Bounds on ground-state correlations in the ionic t–V model on the sawtooth chain at n = 1/2

Spinless fermions move on an infinite one-dimensional lattice with sites A and B in each cell. Each cell's bonds, with the far end's cell offset in brackets, are of two types:
  α (base): A–A(1)
  β (teeth): A–B, B–A(1)
Coordination numbers are 4 for A, and 2 for B.

  H = Σ_bonds [−t T_ij + V q_i q_j] + Σ_sites ε q_i,

with T_ij = c†_i c_j + h.c. and q_i = n_i − ½. Here t = 1 and V = −1; ε = 0.25 on A; ε = −0.25 on B. There are n = 1/2 fermions per site, or 1 per cell, and e is the ground-state energy per site. What can be proved about ⟨q(A0)⟩ and ⟨q(A0) q(B0)⟩ and about other local means, in any ground state averaged over the translations and point symmetries of H? Sites are named by position, so B1 is site B of cell 1.

Bounds and proved ranges are rounded outwards (lower ends down, upper ends up). Percentages and ratios come from the printed numbers.

The state's expectation values (moments) have the given density, and obey four more kinds of constraint. Minimizing and maximizing a mean over all symmetric moments that do so is a semidefinite program, whose dual certifies the range.

Positivity: ⟨O†O⟩ ≥ 0 for every O on one bond, and for all linear combinations of the following. Operators are taken from windows: those of radius 0 to 7, counted in bonds, around the site A0 hold 1, 5, 9, 13, 17, 21, 25 and 29 sites. The largest supplies c_i. That of radius 4 supplies n_i; c†_i c_j; c_i c_j; q_i c_j. Here a pair i, j is a bond. Adjoints are included. Positivity is also imposed for all O on the sites A0 B0 A1 B1 A2 B2. These involve 769 moments and give e ≥ −0.679818.

Energy: a ground state lies below every trial state. Uncorrelated sites, filled at random so as to minimize just the on-site terms, have energy 0. A Hartree–Fock state with about equal densities on equivalent sites gives e ≤ −0.677076. A matrix-product state of bond dimension 16 gives e ≤ −0.679386. So the moments' energy is held below −0.679386.

Stationarity: ⟨[H, O]⟩ = 0 for every number-conserving O. A search among O of low degree gave 19 independent equations with no new moments, raising the bound to −0.679783. An example follows.
O = c†_i c_j − h.c., with i = B1, j = A1, gives after merging equivalent terms
  −2⟨q(A1)⟩ + 2⟨q(B1)⟩ + 0.5⟨T(A1,B1)⟩ − ⟨T(A1,A2)⟩ + ⟨T(A0,B1)⟩ + ⟨T(B0,B1)⟩ + ⟨q(A0) T(A1,B1)⟩ + ⟨q(B0) T(A1,B1)⟩ = 0.
From the best trial state's unrounded means these terms are about 0.220, 0.220, 0.282, −0.374, −0.112, −0.373, −0.033 and 0.170, which cancel to three decimals. Without stationarity, the moments found at the lowest and highest ⟨q(A0)⟩ make it 0.07 and −0.07.

Stability: the state is a ground state of H − μN for some chemical potential μ, so ⟨O†[H − μN, O]⟩ ≥ 0. This is imposed for linear combinations of one-site operators from the window of radius 4. Since μ is unknown, they have to conserve N. For Hermitian O it is the sum rule ⟨[O, [H, O]]⟩ ≥ 0:
  O = q(A0) gives 2⟨T(A0,B0)⟩ + 2⟨T(A0,A1)⟩ ≥ 0.

The table has the proved ranges as constraints are added, and then as some are weakened again.
constraints | ⟨q(A0)⟩ | ⟨q(A0) q(B0)⟩ | seconds
single bonds and energy | −0.3803 to 0.3091 | −0.2500 to 0.1957 | <0.1
positivity and energy | −0.1233 to −0.0954 | −0.0940 to −0.0837 | 4
+ stationarity | −0.1116 to −0.1078 | −0.0906 to −0.0871 | 4
+ stability | −0.1116 to −0.1078 | −0.0906 to −0.0871 | 4
no energy ceiling | −0.2172 to 0.2413 | −0.1642 to 0.2500 | 3
no energy ceiling and no stability | −0.2277 to 0.2642 | −0.1652 to 0.2500 | 3
For ⟨q(A0)⟩, stationarity narrows the range by 86%. With no ceiling it is 121 times as wide, and there stability cuts 6.8% of the range. For ⟨q(A0) q(B0)⟩, stationarity narrows the range by 66%. With no ceiling it is 118 times as wide.

With all constraints, the proved ranges are these, beside uncertified values.
mean | bonds apart | proved range | best trial state | mean field
⟨q(A0)⟩ | 0 | −0.1116 to −0.1078 | −0.1102 | −0.1125
⟨q(B0)⟩ | 0 | 0.1078 to 0.1116 | 0.1102 | 0.1125
⟨T(A0,B0)⟩ | 1 | 0.5593 to 0.5660 | 0.5638 | 0.5660
⟨T(A0,A1)⟩ | 1 | 0.3699 to 0.3784 | 0.3738 | 0.3736
⟨T(A0,B1)⟩ | 2 | −0.121 to −0.102 | −0.112 | −0.113
⟨T(A0,A2)⟩ | 2 | −0.050 to −0.029 | −0.039 | −0.037
⟨T(B0,B1)⟩ | 2 | −0.379 to −0.361 | −0.373 | −0.374
⟨T(A0,A3)⟩ | 3 | −0.031 to −0.004 | −0.018 | −0.017
⟨T(A0,B2)⟩ | 3 | −0.025 to 0.002 | −0.012 | −0.011
⟨T(B0,B2)⟩ | 3 | 0.021 to 0.054 | 0.039 | 0.037
⟨q(A0) q(B0)⟩ | 1 | −0.0906 to −0.0871 | −0.0898 | −0.0928
⟨q(A0) q(A1)⟩ | 1 | −0.0192 to −0.0162 | −0.0181 | −0.0222
⟨q(A0) q(B1)⟩ | 2 | −0.0242 to −0.0182 | −0.0217 | −0.0158
⟨q(A0) q(A2)⟩ | 2 | 0.003 to 0.016 | 0.009 | 0.012
⟨q(B0) q(B1)⟩ | 2 | −0.0292 to −0.0233 | −0.0267 | −0.0222
⟨q(A0) q(A3)⟩ | 3 | 0.000 to 0.025 | 0.012 | 0.013

The ranges prove, for instance, ⟨q(B0)⟩ > ⟨q(A0)⟩, ⟨T(A0,B0)⟩ > ⟨T(A0,A1)⟩, ⟨q(A0) q(A1)⟩ > ⟨q(A0) q(B0)⟩ and ⟨q(A0) q(A2)⟩ > ⟨q(A0) q(B1)⟩. They exclude the mean-field value of ⟨q(A0)⟩, ⟨q(B0)⟩, ⟨q(A0) q(B0)⟩, ⟨q(A0) q(A1)⟩, ⟨q(A0) q(B1)⟩ and ⟨q(B0) q(B1)⟩. The energy itself is known to 0.058% of the 0.679386 gained over the uncorrelated sites: −0.679783 ≤ e ≤ −0.679386.